The best shape of cluster for the t–J model on the square-octagon lattice at n = 1/4

Spin-½ electrons move on an infinite two-dimensional lattice with sites A, B, C and D in each cell, and the operators c are projected so that no site is doubly occupied. Each cell's bonds, with the far end's cell offset in brackets, are of two types:
  α (in squares): A–B, A–D, B–C, C–D, with t = 1, J = 0.4
  β (between squares): A–C(1,0), B–D(0,1), with t = 1.5, J = 0.9
Each site has three bonds.

  H = Σ_bonds [−t T_ij + J(S_i·S_j − (1/4) n_i n_j)],

with T_ij = Σ_σ (c†_iσ c_jσ + h.c.), n_i = n_i↑ + n_i↓ and S_i the spin at i. There are n = 1/4 electrons per site, or 1 per cell, and e is the ground-state energy per site.

Which of these clusters of eight sites gives the highest lower bound on e? Sites are named by position, so B10 is site B of cell (1,0).
  (a) A00 B00 C00 A10 B10 C10 B20 C20
  (b) A00 B00 C00 A01 D01 A11 C11 D11
  (c) A00 B00 C00 A01 C01 D01 B10 C10
  (d) A00 A10 B10 C10 A20 B20 C20 C30
  (e) A00 B00 C00 D01 A10 B10 C10 C20
  (f) A01 B01 D02 B10 B11 C11 D11 D12
  (g) A01 B01 B10 A11 B11 C11 D11 D12
  (h) A00 B00 A01 D01 B10 C10 C11 D11
  (i) A01 B10 A11 B11 C11 D11 D12 C21

Bounds are rounded outwards (lower ones down, upper ones up). Gaps come from the printed numbers.

Averaging a ground state over the lattice's symmetries keeps its energy and gives equivalent terms equal means. All sites are equivalent. So if a cluster operator h has the same total coefficient, for each type of term, as one cell of H − μ Σ n_i, then 4e − μ = ⟨h⟩, which is at least the lowest level λ of h over all sectors of particle number and Sᶻ. Each bound has its own best μ, and a cluster's means refer to a mixture of the lowest states of h with the right density. A cell has four α bonds and two β bonds, so with the sites numbered as listed, equal weights are:
cluster | bonds | shape | weight of a bond (α, β) | of a site
(a) | α 12 23 45 56 78, β 16 48 | path | 4/5, 1 | 1/2
(b) | α 12 23 45 68 78, β 25 47 | tree | 4/5, 1 | 1/2
(c) | α 12 23 46 56 78, β 18 26 | tree | 4/5, 1 | 1/2
(d) | α 23 34 56 67, β 14 27 58 | path | 1, 2/3 | 1/2
(e) | α 12 23 56 67, β 17 24 58 | tree | 1, 2/3 | 1/2
(f) | α 12 56 67, β 16 23 47 58 | tree | 4/3, 1/2 | 1/2
(g) | α 12 45 47 56 67, β 16 37 58 | 4-ring, four dangling sites | 4/5, 2/3 | 1/2
(h) | α 12 34 56 78, β 16 24 37 58 | 8-ring | 1, 1/2 | 1/2
(i) | α 34 36 45 56, β 15 26 38 47 | 4-ring, four dangling sites | 1, 1/2 | 1/2

Upper bounds come from trial states. Uncorrelated sites, filled at random, have energy −17/1280. A Fermi sea with one fixed spin direction on each site (a net spin of 0.12 per site) gives e ≤ −0.6665. Separate strips holding 11/12 of the bonds, in matrix-product states of bond dimension 120, give e ≤ −0.6685. A gap is the distance from a lower bound to −0.6685, relative to the energy −17/1280 + 0.6685 ≈ 0.6552 gained over the uncorrelated sites.

Each bound is at its best μ. N lists the particle numbers in one optimal mixture, with uncertified probabilities.
cluster | equal weights | optimized weights | gap | N | seconds
(a) | −0.9377 | −0.8183 | 23% | 1 (0.006), 2 (0.988), 3 (0.006) | 0.9
(b) | −0.9543 | −0.8103 | 22% | 1 (0.02), 2 (0.96), 3 (0.02) | 1
(c) | −0.9743 | −0.7994 | 20% | 2 (0.99), others (0.01) | 2
(d) | −0.8619 | −0.8193 | 23% | 2 | 0.6
(e) | −0.8885 | −0.8103 | 22% | 1 (0.02), 2 (0.96), 3 (0.02) | 1
(f) | −0.9455 | −0.8030 | 21% | 2 | 0.9
(g) | −0.8721 | −0.7960 | 19% | 2 | 0.9
(h) | −0.8192 | −0.8192 | 23% | 2 | 0.3
(i) | −0.9282 | −0.7947 | 19% | 2 | 0.3

Cluster (i) is best after optimization, while with equal weights (h) is best. Reweighting helps (c) most, by 0.1749.

The weights of (d), at μ = −2.54, round to
  h = −2.5(T_23 + T_67)/2 − 1.5(T_34 + T_56)/2 − 0.85(T_14 + T_58)/2 − 2.15 T_27 + 0.89(S_2·S_3 + S_6·S_7)/2 + 0.71(S_3·S_4 + S_5·S_6)/2 + 0.92(S_1·S_4 + S_5·S_8)/2 + 0.88 S_2·S_7 − 0.32(n_2 n_3 + n_6 n_7)/2 − 0.08(n_3 n_4 + n_5 n_6)/2 + 0.07(n_1 n_4 + n_5 n_8)/2 − 0.52 n_2 n_7 + 0.43(n_1 + n_8)/2 + 5.32(n_2 + n_7)/2 + 2.77(n_3 + n_6)/2 + 1.64(n_4 + n_5)/2.
With 0, 1, 2, … electrons the lowest levels are about 0.00, −0.56, −0.737, −0.725, −0.44, 0.23, 1.51, 3.63, 7.65. The proved minimum gives e ≥ [−0.7369 − 2.54]/4 ≥ −0.8193.

The weights of (g), at μ = −2.38, round to
  h = −0.18 T_12 − 0.31(T_45 + T_47)/2 − 3.51(T_56 + T_67)/2 − 1.22 T_16 − 1.78(T_37 + T_58)/2 + 0.32 S_1·S_2 − 0.53(S_4·S_5 + S_4·S_7)/2 + 1.81(S_5·S_6 + S_6·S_7)/2 + 0.6 S_1·S_6 + 1.2(S_3·S_7 + S_5·S_8)/2 + 0.15 n_1 n_2 + 1.2(n_4 n_5 + n_4 n_7)/2 − 1.75(n_5 n_6 + n_6 n_7)/2 − 0.45(n_3 n_7 + n_5 n_8)/2 + 0.9 n_1 − 0.02 n_2 + 1.13(n_3 + n_8)/2 − 0.21 n_4 + 4.03(n_5 + n_7)/2 + 3.69 n_6.
The levels are about 0.00, −0.63, −0.804, −0.786, −0.55, −0.11, 1.14, 3.09, 6.81. The proved minimum gives e ≥ [−0.8040 − 2.38]/4 = −0.7960.

For (i), at μ = −1.86, h is the sum over rows of the coefficient times the average of the operators.
operators | equal share | mean at equal shares (uncertified) | optimized coefficient, rounded
n_i, total 7.44:
  n_1, n_2, n_7, n_8 | 1/2 | 0.09 | 0.69
  n_3, n_4, n_5, n_6 | 1/2 | 0.41 | 6.75
The terms that leave no choice add −4(T_34 + T_36 + T_45 + T_56)/4 − 3(T_15 + T_26 + T_38 + T_47)/4 + 1.6(S_3·S_4 + S_3·S_6 + S_4·S_5 + S_5·S_6)/4 − 0.4(n_3 n_4 + n_3 n_6 + n_4 n_5 + n_5 n_6)/4 + 1.8(S_1·S_5 + S_2·S_6 + S_3·S_8 + S_4·S_7)/4 − 0.45(n_1 n_5 + n_2 n_6 + n_3 n_8 + n_4 n_7)/4.
The levels are about 0.00, −0.86, −1.319, −1.315, −1.314, −0.85, 0.25, 2.34, 5.08. The proved minimum gives e ≥ [−1.3186 − 1.86]/4 ≥ −0.7947. Equal weights let ⟨n_3⟩ exceed ⟨n_1⟩ by 0.32, and the optimum brings both to about 0.25.

The gap 0.1262 of (i) splits among the terms of H by the difference of their uncertified means:
term | coefficient per site | mean in the bound | in the best trial state | part of the gap
T_ij on α bonds | −1 | 0.432 | 0.342 | 0.090
T_ij on β bonds | −0.75 | 0.456 | 0.415 | 0.031
S_i·S_j on α bonds | 0.4 | −0.021 | −0.016 | 0.002
n_i n_j on α bonds | −0.1 | 0.028 | 0.038 | −0.001
S_i·S_j on β bonds | 0.45 | −0.016 | −0.007 | 0.004
n_i n_j on β bonds | −0.1125 | 0.021 | 0.022 | −0.0001

Two shapes can share H, each adding its own λ. Pairing (i) with (a), (b), (c), (d), (e), (f), (g) or (h) gains nothing at this precision.

Result: −0.7947 ≤ e ≤ −0.6685, a gap of 19%. The lower bound comes from cluster (i), as worked above.

With J tripled, the optimized bounds become (a) −0.8475, (b) −0.8473, (c) −0.8443, (d) −0.8474, (e) −0.8463, (f) −0.8460, (g) −0.8435, (h) −0.8503 and (i) −0.8433, so the lead is unchanged.